Weighted cluster bounds for the spinless model with two repulsions on the diamond chain at n = 1/2

Spinless fermions move on an infinite one-dimensional lattice with sites A, B and C in each cell. Each cell's bonds, with the far end's cell offset in brackets, are of three types:
  α: A–B, A–C, B–A(1), C–A(1), with t = 1, V = 1
  β (farther pairs): B–C, with t = 0, V = 0.5
  γ (farther pairs): A–A(1), with t = 0, V = 0.5
Coordination numbers are 6 for A, and 3 for B and C.

  H = Σ_bonds [−t T_ij + V q_i q_j],

with T_ij = c†_i c_j + h.c. and q_i = n_i − ½. There are n = 1/2 fermions per site, or 3/2 per cell, and e is the ground-state energy per site. How well do clusters of 2 to 14 sites bound e from below?

Bounds are rounded outwards (lower ones down, upper ones up). Unless stated otherwise, gaps and percentages come from the printed numbers.

Single bonds. First write H as a sum of two-site operators h.
  α, 4 per cell (1 = A, 2 = B): h = −T_12 + q_1 q_2. With N = 0 to 2 fermions the lowest levels are 0.25, −1.25 and 0.25.
  β, 1 per cell (1 = B, 2 = C): h = 0.5 q_1 q_2. The levels are 0.125, −0.125 and 0.125.
  γ, 1 per cell (1 = A, 2 = A): the same h as β.
The minima add, so e ≥ [4 × (−1.25) − 0.125 − 0.125]/3 = −1.7500.

Upper bounds come from trial states. Uncorrelated sites, filled at random, have energy 0. A Hartree–Fock state in a quadrupled cell (densities that differ by up to 0.51 on equivalent sites) gives e ≤ −0.6779. Matrix-product states of bond dimension 16, 40 and 100 give e ≤ −0.6810, −0.6812 and −0.6875. A gap is the distance from a lower bound to −0.6875, relative to the energy 0.6875 gained over the uncorrelated sites.

Anderson's clusters. Averaging a ground state over the lattice's symmetries keeps its energy and gives equivalent terms equal means. The equivalent sites are B ~ C. So if a cluster operator h has the same total coefficient, for each type of term, as one cell of H, then 3e = ⟨h⟩, which is at least the lowest level λ of h over all sectors of particle number. Particle–hole symmetry makes a chemical potential unnecessary. A cluster's means refer to the lowest state of h, or to a mixture if there are several. Several clusters (I, II, …) may share h, and then their λ add. In equal sharing, each of them counts once for every symmetric copy that it has per cell. The table gives the lower bound on e when each total is shared equally, and when the shares are optimized. Sites are named by position, so B1 is site B of cell 1.
row | sites | shape | bonds | largest sector | equal weights | optimized | gap | seconds
(a) | A0 B0 C0; A0 B0 A1 | triangle; triangle | 2α 1β; 2α 1γ | 3 | −1.1132 | −1.1132 | 62% | <0.1
(b) | A0 B0 C0 A1 | complete graph | 4α 1β 1γ | 6 | −0.8386 | −0.8386 | 22% | <0.1
(c) | A0 B0 C0 A1 B1 | four triangles, one dangling site | 5α 1β 1γ | 10 | −0.8770 | −0.8115 | 18% | <0.1
(d) | A0 B0 C0 A1 B1 C1 | five triangles | 6α 2β 1γ | 20 | −0.8188 | −0.7644 | 11% | 0.1
(e) | A0 B0 C0 A1 B1 C1 A2 | eight triangles | 8α 2β 2γ | 35 | −0.7905 | −0.7369 | 7.2% | 0.1
(f) | A0 B0 C0 A1 B1 C1 A2 B2 | eight triangles, one dangling site | 9α 2β 2γ | 70 | −0.7953 | −0.7368 | 7.2% | 0.2
(g) | A0 B0 C0 A1 B1 C1 A2 B2 C2 | nine triangles | 10α 3β 2γ | 126 | −0.7657 | −0.7237 | 5.3% | 0.4
(h) | A0 B0 C0 A1 B1 C1 A2 B2 C2 A3 | twelve triangles | 12α 3β 3γ | 252 | −0.7659 | −0.7178 | 4.4% | 0.5
(i) | A0 B0 C0 A1 B1 C1 A2 B2 C2 A3 B3 C3 | 13 triangles | 14α 4β 3γ | 924 | −0.7448 | −0.7119 | 3.5% | 1
(j) | A0 B0 C0 A1 B1 C1 A2 B2 C2 A3 B3 C3 A4 B4 | 16 triangles, one dangling site | 17α 4β 4γ | 3432 | −0.7490 | −0.7097 | 3.2% | 6
With equal weights (c), (f), (h) and (j) each lose to some smaller cluster. Optimized, (e) with 7 sites beats every equal-weight row.

Number the sites as listed, from 1. Row (c) has bonds α 12 13 24 34 45, β 23, γ 14. Its optimized weights round to
  h = −1.74(T_12 + T_13)/2 − 1.81(T_24 + T_34)/2 − 0.45 T_45 + 1.01(q_1 q_2 + q_1 q_3)/2 + 3.41(q_2 q_4 + q_3 q_4)/2 − 0.42 q_4 q_5 + 0.5 q_2 q_3 + 0.5 q_1 q_4.
With 0, 1, 2, … fermions the lowest levels are about 1.25, −1.93, −2.435, −2.435, −1.93, 1.25. The proved minimum gives e ≥ −2.4346/3 ≥ −0.8116. A separate certificate, not shown, has less rounded coefficients, and its own minimum over all particle numbers gives −0.8115.

Row (d) has bonds α 12 13 24 34 45 46, β 23 56, γ 14. Its optimized weights round to
  h = −0.14(T_12 + T_13)/2 − 2.04(T_24 + T_34)/2 − 1.82(T_45 + T_46)/2 + 0.42(q_1 q_2 + q_1 q_3)/2 + 1.83(q_2 q_4 + q_3 q_4)/2 + 1.75(q_4 q_5 + q_4 q_6)/2 + 0.17 q_2 q_3 + 0.33 q_5 q_6 + 0.5 q_1 q_4.
The levels are about 1.25, −2.14, −2.293, −2.294, −2.293, −2.14, 1.25. The proved minimum gives e ≥ −2.2938/3 = −0.7646. A separate certificate with less rounded coefficients gives −0.7644.

Row (g) has bonds α 12 13 24 34 45 46 57 67 78 79, β 23 56 89, γ 14 47. In its certificate, h is the sum over rows of the coefficient times the average of the operators.
operators | equal share | mean at equal shares (uncertified) | optimized coefficient, rounded
T_ij on α bonds, total −4:
  T_12, T_13 | 1/5 | 0.63 | −0.04
  T_24, T_34 | 1/5 | 0.31 | −0.69
  T_45, T_46 | 1/5 | 0.55 | −1.4
  T_57, T_67 | 1/5 | 0.31 | −1.25
  T_78, T_79 | 1/5 | 0.60 | −0.62
q_i q_j on α bonds, total 4:
  q_1 q_2, q_1 q_3 | 1/5 | −0.13 | 0.27
  q_2 q_4, q_3 q_4 | 1/5 | −0.07 | 1.28
  q_4 q_5, q_4 q_6 | 1/5 | −0.13 | 0.77
  q_5 q_7, q_6 q_7 | 1/5 | −0.07 | 0.97
  q_7 q_8, q_7 q_9 | 1/5 | −0.14 | 0.71
q_i q_j on β bonds, total 0.5:
  q_2 q_3 | 1/3 | 0.03 | 0.32
  q_5 q_6 | 1/3 | 0.07 | 0.02
  q_8 q_9 | 1/3 | 0.09 | 0.16
q_i q_j on γ bonds, total 0.5:
  q_1 q_4 | 1/2 | 0.02 | 0.29
  q_4 q_7 | 1/2 | 0.02 | 0.21
The levels are about 1.25, −1.00, −2.09, −2.171, −2.173, −2.173, −2.171, −2.09, −1.00, 1.25. The proved minimum gives e ≥ −2.1735/3 = −0.7245. A separate certificate with less rounded coefficients gives −0.7237. Equal weights let ⟨T_12⟩ exceed ⟨T_57⟩ by 0.32, and the optimum brings both to about 0.46.

Reweighting (g) gains 0.0420, or 54% of its gap at equal weights. By the unrounded bounds of separate runs, reweighting only T_ij gives 80% of that gain and only q_i q_j gives 55%.

The gap 0.0362 of (g) splits among the terms of H by the difference of their uncertified means:
term | coefficient per site | mean in the bound | in the best trial state | part of the gap
T_ij on α bonds | −4/3 | 0.4556 | 0.4373 | 0.024
q_i q_j on α bonds | 4/3 | −0.0964 | −0.0826 | 0.018
q_i q_j on β bonds | 1/6 | 0.0511 | 0.0184 | −0.005
q_i q_j on γ bonds | 1/6 | 0.0228 | 0.0149 | −0.001

Result: −0.7097 ≤ e ≤ −0.6875, a gap of 3.2%. The lower bound comes from row (j), by a separate certificate that is not shown. The best mean-field energy found, −0.6779, is too high by 0.0096 to 0.0318.